45 particles with the Coulomb repulsion 1/r in a periodic 2D cell

45 identical classical particles lie in a periodic cell of area 45, which is a 1 : √2 rectangle. They and their images interact by v(r) = 1/r, in a uniform neutralizing background. Enclose e₀, the least value of the energy per particle e.

Bounds, including those on the frustration, are rounded outwards (lower ones down, upper ones up) after allowing for numerical error, which can move even a round value. Gaps come from the printed bounds.

The edges are 5.641, 7.977, and the wave exp(2πik·x) with indices (n₁ n₂) has k² = q/63.64, where q = 2n₁² + n₂². Take Ewald's split v = s + w with s = erfc(√π r)/r, and let a hat denote the Fourier transform. Then e = b + ½ Σ s(r) + ½ Σ m ŵ(k). The first sum is over a particle's partners and images, averaged over particles, and the second over k ≠ 0, with m = |Σ exp(2πik·x)|²/2025. The constant is b = [−ŝ(0) − w(0)]/2 = −2. Both sums are nonnegative, so e₀ ≥ −2.0001.

A Bravais lattice fits if its reciprocal basis has integer indices with determinant ±45. The best found are:
basis | q | first three r (partners) | ½ Σ s | ½ Σ m ŵ | e, at most
(3 7) (6 −1) | 67, 73 | 1.026 (2), 1.071 (2), 1.135 (2) | 0.020551 | 0.020551 | −1.95889
(1 8) (5 −5) | 66, 75 | 1.018 (2), 1.086 (2), 1.128 (2) | 0.02065 | 0.02065 | −1.95870
(5 3) (0 9) | 59, 81 | 0.963 (2), 1.128 (2), 1.162 (2) | 0.023642 | 0.023642 | −1.95271
(4 −5) (5 5) | 57, 75 | 0.946 (2), 1.086 (2), 1.266 (2) | 0.025904 | 0.025904 | −1.9481
None of 304 numerical descents beats the first.

Following Delsarte and Yudin, move a function g(x) = Σ g_k cos(2πk·x)/45 from the first sum to the second. Both stay nonnegative if g lies below s summed over images and g_k ≥ −ŵ(k), and the bound rises by [g₀ − g(0)]/2. Linear programs find g, and Taylor bounds on boxes prove the inequality. Gaps are relative to the 0.0411 between b and the upper bound. Unused waves have g_k = 0, so their ½ Σ m ŵ is dropped, which is listed for the best trial on the same scale. The relaxed (dual) optimum can give an unused wave an impossible m ≤ −0.002, and the first with k² < 5.5 is named.
q up to | waves | lower bound | gap | dropped | violated | seconds
19 | 46 | −1.9973 | 93% | 50% | m(3 2) = −0.51 | 0.1
41 | 92 | −1.9849 | 63% | 50% | m(3 5) = −0.67 | 0.3
68 | 154 | −1.9808 | 53% | 26% | m(6 0) = −0.037 | 0.5
139 | 314 | −1.96069 | 4.4% | under 0.1% | m(8 4) = −0.28 | 0.8
211 | 472 | −1.96018 | 3.1% | under 0.1% | m(6 12) = −0.025 | 2.4
313 | 698 | −1.96015 | 3.1% | under 0.1% | m(4 17) = −0.031 | 3.2
So −1.96015 ≤ e₀ ≤ −1.95889.

Some waves of the best certificate, with m averaged over those related by symmetry (uncertified; 0 means zero within the solvers' tolerance):
indices | number | q | k | ŵ | ŵ + g_k | m, relaxed | m, trial
(0 1) | 2 | 1 | 0.125 | 6.01 | 6.05 | 0 | 0
(1 0) | 2 | 2 | 0.177 | 3.70 | 3.74 | 0 | 0
(1 1) | 4 | 3 | 0.217 | 2.70 | 2.73 | 0 | 0
(2 7) | 4 | 57 | 0.946 | 0.0187 | 0.0040 | 0 | 0
(5 3) | 4 | 59 | 0.963 | 0.0164 | 0.0025 | 0 | 0
(0 8) | 2 | 64 | 1.003 | 0.0119 | 0.00058 | 0 | 0
(1 8) | 4 | 66 | 1.018 | 0.0105 | 8.3×10⁻⁵ | 0 | 0
(5 4) | 4 | 66 | 1.018 | 0.0105 | 0.00015 | 0 | 0
(3 7) | 4 | 67 | 1.026 | 0.00986 | 0.00011 | 0 | 0.50
(4 6) | 4 | 68 | 1.034 | 0.00926 | 0 | 0.24 | 0
(2 8) | 4 | 72 | 1.064 | 0.00721 | 0 | 0.46 | 0
(6 0) | 2 | 72 | 1.064 | 0.00721 | 0 | 0.013 | 0
(6 1) | 4 | 73 | 1.071 | 0.00678 | 0 | 0.20 | 0.50
(5 5) | 4 | 75 | 1.086 | 0.00599 | 0 | 0.089 | 0
(6 2) | 4 | 76 | 1.093 | 0.00563 | 0 | 0.27 | 0
(0 9) | 2 | 81 | 1.128 | 0.00415 | 0 | 0.056 | 0
(4 7) | 4 | 81 | 1.128 | 0.00415 | 0 | 0.20 | 0
(6 3) | 4 | 81 | 1.128 | 0.00415 | 0.00028 | 0 | 0
(3 8) | 4 | 82 | 1.135 | 0.00391 | 0 | 0.0020 | 0.50
(1 9) | 4 | 83 | 1.142 | 0.00368 | 0 | 0.017 | 0
Over all waves, and from unrounded values, the trial's ½ Σ (ŵ + g_k) m is 17% of the gap, with 9% from (3 7), and its pairs' s − g is the rest.

The infinite triangular crystal has e = −1.960516. This cell provably frustrates it, by between 0.00036 and 0.0017 per particle.